The vertical singlet–triplet gap of guanine, by partitioning

Guanine, C₅H₅N₅O, has the SMILES Nc1nc2[nH]cnc2c(=O)[nH]1, whose order numbers its heavy atoms. It is held planar, with these (y, z) in Å: N1 (0.54, 2.85), C2 (0.20, 1.53), N3 (1.15, 0.62), C4 (0.65, −0.64), N5 (1.40, −1.80), C6 (0.50, −2.85), N7 (−0.75, −2.46), C8 (−0.68, −1.08), C9 (−1.72, −0.09), O10 (−2.94, −0.20), N11 (−1.14, 1.23), H on N1 (1.52, 3.07), H on N1 (−0.14, 3.59). The other hydrogens lie on the outer bisectors, with N–H = 1.01 Å and C–H = 1.09 Å. Ĥ is the Coulomb Hamiltonian of 8 of its 14 valence π electrons (70 electrons in all are frozen) in 8 orbitals: π₄² π₅² π₆² π₇² of Hartree–Fock (RHF) in 6-31G, and the 4 virtual π combinations closest to the STO-3G space. Its rounded integrals define a finite-basis problem, not the continuum one. Energies are in mEh, with totals counted from E(RHF) = −539.133 Eh. The Fock levels are π₄ −452 (44% on N1), π₅ −432 (44% on N11), π₆ −410 (41% on N5), π₇ −300 (24% on C8), π₈ 185 (28% on C4), π₉ 205 (26% on C9), π₁₀ 280 (31% on C6) and π₁₁ 406 (27% on C8). Percentages are uncertified weights of orbitals on atoms and, below, of vectors in excitations i → a of the RHF determinant (only the largest are listed). The active orbitals are then relaxed to minimize the mean energy of the two states below (CASSCF), and keep their names.

Bound G = E(triplet) − E(singlet) between the lowest states of each spin in these orbitals (labels in Cs), from growing sets of perturbatively selected configurations. Bounds are rounded outwards. Widths are taken from the printed bounds; other table entries, intermediate steps and diagnostics use unrounded values.

As an exception, the bounds on G come from the printed bounds on the two energies. The Ritz bound U is rounded up.

Each set starts from the heaviest configuration in its spin's lowest state, as found by an untimed diagonalization. The kept configurations give a Ritz bound U, with residual r. Replacing Ĥ's block among the others by anything smaller gives a lower bound, as a small Schur complement. Two choices are a flat floor q, and a scaled diagonal U + κ(D − U), with D each configuration's mean energy. The best q and κ are found from that whole block, and proved by Cholesky factorizations. For small r, the scaled bound is usually about U − e₂/κ, where e₂ = Σr²/(D − U) is the second-order correction.

The singlet (1764 ¹A′ states) starts from RHF's occupations. Its largest second-order terms are 3.16 (π₇² → π₉²), 2.99 (π₇² → π₈²) and 2.94 (π₆² → π₁₀²). With a residual norm of 218.19 and q = 171, the flat bound is 86.11 − √(84.89² + 218.19²) ≈ −148.1.
kept | ms | U | ‖r‖ | q | flat bound | e₂ | κ | scaled bound | state that limits κ
1 | 2200 | 1.3 | 218 | 171 | −148.1 | 54.4 | 0.38 | −106.1 | 44% π₇ → π₈
6 | 2000 | −9.9 | 202 | 180 | −139.0 | 43.2 | 0.41 | −96.2 | 33% π₇ → π₈
28 | 1600 | −30.8 | 154 | 189 | −113.8 | 22.5 | 0.44 | −78.2 | 29% π₇ → π₈
107 | 1900 | −52.3 | 71.9 | 315 | −69.5 | 3.51 | 0.52 | −59.9 | 2.3% π₄ π₅ π₆ π₇ → π₈² π₉ π₁₀
313 | 1600 | −54.8 | 48.0 | 357 | −61.8 | 1.35 | 0.58 | −57.5 | 2.4% π₄ π₅ π₆ π₇ → π₈² π₉ π₁₀
795 | 3500 | −56.15 | 20.2 | 401 | −57.18 | 0.214 | 0.70 | −56.48 | 4.0% π₄² π₅ → π₁₀ π₁₁²
With 313 kept, the scaled bound is 1.1 under the uncertified −56.387, and the flat one 5.4. Plain U − e₂ is no bound: with 1 kept it gives −53.1, above that −56.387.

The triplet (2352 ³A′ states) starts from π₇ → π₈. Left outside is a state that is 55% π₇ → π₉, too low for a useful κ. With a residual norm of 200.27 and q = 145, the flat bound is 167.42 − √(22.42² + 200.27²) ≈ −34.2.
kept | ms | U | ‖r‖ | q | flat bound | e₂ | κ | scaled bound | state that limits κ
1 | 2800 | 189.9 | 200 | 145 | −34.2 | – | – | – | 55% π₇ → π₉
7 | 6800 | 177.2 | 190 | 225 | 2.0 | 48.2 | 0.18 | 38.0 | 71% π₅ → π₈
37 | 4900 | 158.5 | 173 | 242 | 11.4 | 34.2 | 0.29 | 66.2 | 67% π₅ → π₈
131 | 4500 | 135.0 | 119 | 259 | 39.5 | 14.0 | 0.40 | 96.8 | 66% π₅ → π₈
400 | 5100 | 122.2 | 71.5 | 338 | 80.0 | 3.82 | 0.54 | 113.1 | 3.8% π₄ π₅ π₆ π₇ → π₈² π₉ π₁₀
1059 | 12000 | 118.3 | 36.1 | 359 | 110.3 | 0.789 | 0.65 | 116.8 | 4.2% π₄² π₅ π₆ → π₈² π₉ π₁₀
With 400 kept, the scaled bound is 4.2 under the uncertified 117.314, and the flat one 37. Plain U − e₂ is no bound: with 7 kept it gives 129.0, above that 117.314. Ignoring the signs outside the kept 400, as Gershgorin's discs do, would cut κ from 0.54 to −1.32.

Row by row, with the better lower bound, G lies in [−35.5, 296.0], [47.9, 273.4], [97.0, 236.7], [149.1, 194.9], [167.9, 179.7] and [172.95, 174.78]. The last is [4.706, 4.757] eV, with a width of 1.1% of the uncertified |G| = 173.7 mEh. In this space the singlet is lower, as row 2 is the first to show.